Boundary terms in a cluster bound for the infinite-U Hubbard model on a chain with hexagons and four sites per cell at n = 3/4

Spin-½ electrons move on an infinite one-dimensional lattice with sites A, B, C and D in each cell, and the operators c are projected so that no site is doubly occupied. Each cell's bonds, with the far end's cell offset in brackets, are of three types:
  α: A–B
  β: A–C, A–D
  γ: C–D(1), D–C(1)
Coordination numbers are 3 for A, C and D, and 1 for B.

  H = −Σ_bonds t T_ij,

with T_ij = Σ_σ (c†_iσ c_jσ + h.c.) and n_i = n_i↑ + n_i↓. Here t = 1. There are n = 3/4 electrons per site, or 3 per cell, and e is the ground-state energy per site.

Take the cluster A0 C0 A1 B1 C1 D1 C2, with sites numbered 1 to 7 in that order. Sites are named by position, so B1 is site B of cell 1. Which equalities between the means of equivalent operators raise its lower bound on e most, starting from equal weights?

Bounds are rounded outwards (lower ones down, upper ones up). Gaps and percentages come from the printed numbers.

Averaging a ground state over the lattice's symmetries keeps its energy and gives equivalent terms equal means. The equivalent sites are C ~ D. So if a cluster operator h has the same total coefficient, for each type of term, as one cell of H − μ Σ n_i, then 4e − 3μ = ⟨h⟩, which is at least the lowest level λ of h over all sectors of particle number and Sᶻ. Each bound has its own best μ, and a cluster's means refer to a mixture of the lowest states of h with the right density. The cluster has the bonds α 34, β 12 35 36, γ 26 67. Equal weights give
  h = −(T_26 + T_34 + T_67) − (2/3)(T_12 + T_35 + T_36) − μ[0.5(n_1 + n_2 + n_3 + n_5 + n_6 + n_7) + n_4],
and e ≥ −0.6577 at μ ≈ 1.86. The largest sector has 210 states. Some of the means that should agree are (uncertified)
  T_12 0.362, T_35 0.594, T_36 0.430;
  T_26 0.673, T_67 0.561;
  n_1 0.893, n_3 0.517;
  n_2 0.665, n_5 0.805, n_6 0.564, n_7 0.793.

Upper bounds come from trial states. Uncorrelated sites, filled at random, have energy 0. A Fermi sea with one fixed spin direction on each site (a net spin of 0.38 per site) gives e ≤ −0.5046. Matrix-product states of bond dimension 16, 40 and 100 give e ≤ −0.5269, −0.5310 and −0.5326. A gap is the distance from a lower bound to −0.5326, relative to the energy 0.5326 gained over the uncorrelated sites.

If operators F and G are equivalent in the lattice, a multiple of F − G may be added to h, and the best one forces ⟨F⟩ = ⟨G⟩. We write S_i for the spin at i and S_ij = ½ c†_i σ c_j + h.c. (σ being the Pauli matrices). For the five types of operator whose means disagree most, among simple ones on up to three orbitals, imposing just the most violated relation gives
  S_4·S_6 − S_4·S_5, with mean 0.431: e ≥ −0.6573;
  S_4·S_36 − S_4·S_35, with mean 0.394: e ≥ −0.6573;
  n_1 − n_3, with mean 0.376: e ≥ −0.6357;
  n_1 n_5 − n_2 n_3, with mean 0.374: e ≥ −0.6367;
  n_1 S_4·S_6 − n_1 S_4·S_5, with mean 0.368: e ≥ −0.6573.
Each step below makes such trials and keeps the best, reoptimizing all coefficients. An arrow is a translation, and ~ another symmetry.
step | F | G | their sites | ⟨F⟩, ⟨G⟩ before | both after | lower bound | its rise as a share of the starting gap
1 | n_1 | n_3 | A0 → A1 | 0.893, 0.517 | 0.674 | −0.6357 | 18%
2 | n_6 T_37 | n_2 T_16 | D1 A1 C2 ~ C0 A0 D1 | 0.250, −0.183 | 0.118 | −0.6336 | 1.7%
3 | T_23 | T_15 | C0 A1 ~ A0 C1 | 0.243, −0.067 | 0.150 | −0.6313 | 1.8%
4 | n_5 | n_6 | C1 ~ D1 | 0.827, 0.575 | 0.655 | −0.6191 | 10%
5 | S_4·S_36 | S_4·S_35 | B1 A1 D1 ~ B1 A1 C1 | −0.044, −0.386 | −0.056 | −0.6188 | 0.2%
6 | n_1 T_35 | n_1 T_36 | A0 A1 C1 ~ A0 A1 D1 | 0.478, 0.260 | 0.373 | −0.6056 | 11%
7 | n_7 | n_2 | C2 → C0 | 0.832, 0.644 | 0.729 | −0.5986 | 5.6%
8 | n_5 T_37 | n_2 T_15 | C1 A1 C2 → C0 A0 C1 | 0.211, 0.074 | 0.115 | −0.5971 | 1.2%
9 | n_2 S_1·S_5 | n_5 S_2·S_3 | C0 A0 C1 ~ C1 C0 A1 | 0.042, −0.065 | −0.048 | −0.5968 | 0.2%
10 | n_4 T_67 | n_4 T_26 | B1 D1 C2 ~ B1 C0 D1 | 0.518, 0.441 | 0.479 | −0.5945 | 1.8%
11 | n_2 | n_6 | C0 ~ D1 | 0.731, 0.656 | 0.695 | −0.5923 | 1.8%
12 | n_5 T_24 | n_5 T_47 | C1 C0 B1 ~ C1 B1 C2 | −0.016, −0.115 | −0.067 | −0.5920 | 0.2%
13 | S_3·S_5 | S_1·S_2 | A1 C1 → A0 C0 | −0.006, −0.097 | −0.068 | −0.5918 | 0.2%
14 | n_6 T_12 | n_2 T_36 | D1 A0 C0 ~ C0 A1 D1 | 0.456, 0.377 | 0.399 | −0.5895 | 1.8%
15 | n_7 T_25 | n_2 T_57 | C2 C0 C1 ~ C0 C1 C2 | −0.043, −0.153 | −0.109 | −0.5893 | 0.2%

At step 4 the largest mismatch, 0.353 between S_4·S_6 and S_4·S_5, would have gained 0.0002, against 0.0122 for the one kept. Steps 2, 3, 5, 6, 8, 9, 10, 12, 13, 14 and 15 bring in operators that h did not contain. Rounded to three decimals, the final certificate, at μ = 1.421, adds to h
  0.507(n_1 − n_3) + 0.053(n_6 T_37 − n_2 T_16) − 0.02(T_23 − T_15) + 0.513(n_5 − n_6) + 0.019(S_4·S_36 − S_4·S_35) + 0.331(n_1 T_35 − n_1 T_36) + 0.467(n_7 − n_2) + 0.062(n_5 T_37 − n_2 T_15) + 0.034(n_2 S_1·S_5 − n_5 S_2·S_3) + 0.188(n_4 T_67 − n_4 T_26) + 0.482(n_2 − n_6) + 0.019(n_5 T_24 − n_5 T_47) + 0.026(S_3·S_5 − S_1·S_2) + 0.233(n_6 T_12 − n_2 T_36) + 0.013(n_7 T_25 − n_2 T_57).
With 0, 1, 2, … electrons the lowest levels are about 0.00, −3.00, −5.24, −6.15, −6.620, −6.620, −6.620, −5.73. The proved minimum gives e ≥ [−6.6201 + 1.421 × 3]/4 ≥ −0.5893.

Optimizing the weights of H's terms imposes 7 relations and gives −0.5994. Whole families add to that:
family | more relations | lower bound | share of that gap closed
+ S_k·S_ij | 43 | −0.5845 | 22%
+ n_k T_ij | 43 | −0.5857 | 21%
+ n_k S_i·S_j | 43 | −0.5910 | 13%
+ n_k n_i n_j | 12 | −0.5936 | 8.7%
+ n_i n_j | 9 | −0.5938 | 8.4%
+ T_ij | 6 | −0.5944 | 7.5%
+ S_i·S_j | 9 | −0.5955 | 5.8%
+ the families on up to two orbitals together | 24 | −0.5882 | 17%
The single families' largest mismatches at the optimized weights are S_4·S_36 −0.088 against S_4·S_35 −0.369; n_6 T_37 0.188 against n_2 T_16 −0.169; n_5 S_4·S_6 −0.002 against n_6 S_4·S_5 −0.271; n_1 n_4 n_6 0.427 against n_1 n_4 n_5 0.367; n_1 n_6 0.473 against n_1 n_5 0.421; T_37 0.262 against T_16 −0.100; S_4·S_6 −0.029 against S_4·S_5 −0.415.

The gap 0.0556 of the bound −0.5882 splits among the terms of H by the difference of their uncertified means:
term | coefficient per site | mean in the bound | in the best trial state | part of the gap
T_ij on α bonds | −0.25 | 0.3114 | 0.3366 | −0.006
T_ij on β bonds | −0.5 | 0.4983 | 0.5063 | −0.004
T_ij on γ bonds | −0.5 | 0.5223 | 0.3907 | 0.066

Result: −0.5845 ≤ e ≤ −0.5326, a gap of 9.7%. The lower bound comes from adding the family S_k·S_ij, by a separate certificate that is not shown. The best mean-field energy found, −0.5046, is too high by 0.0280 to 0.0799.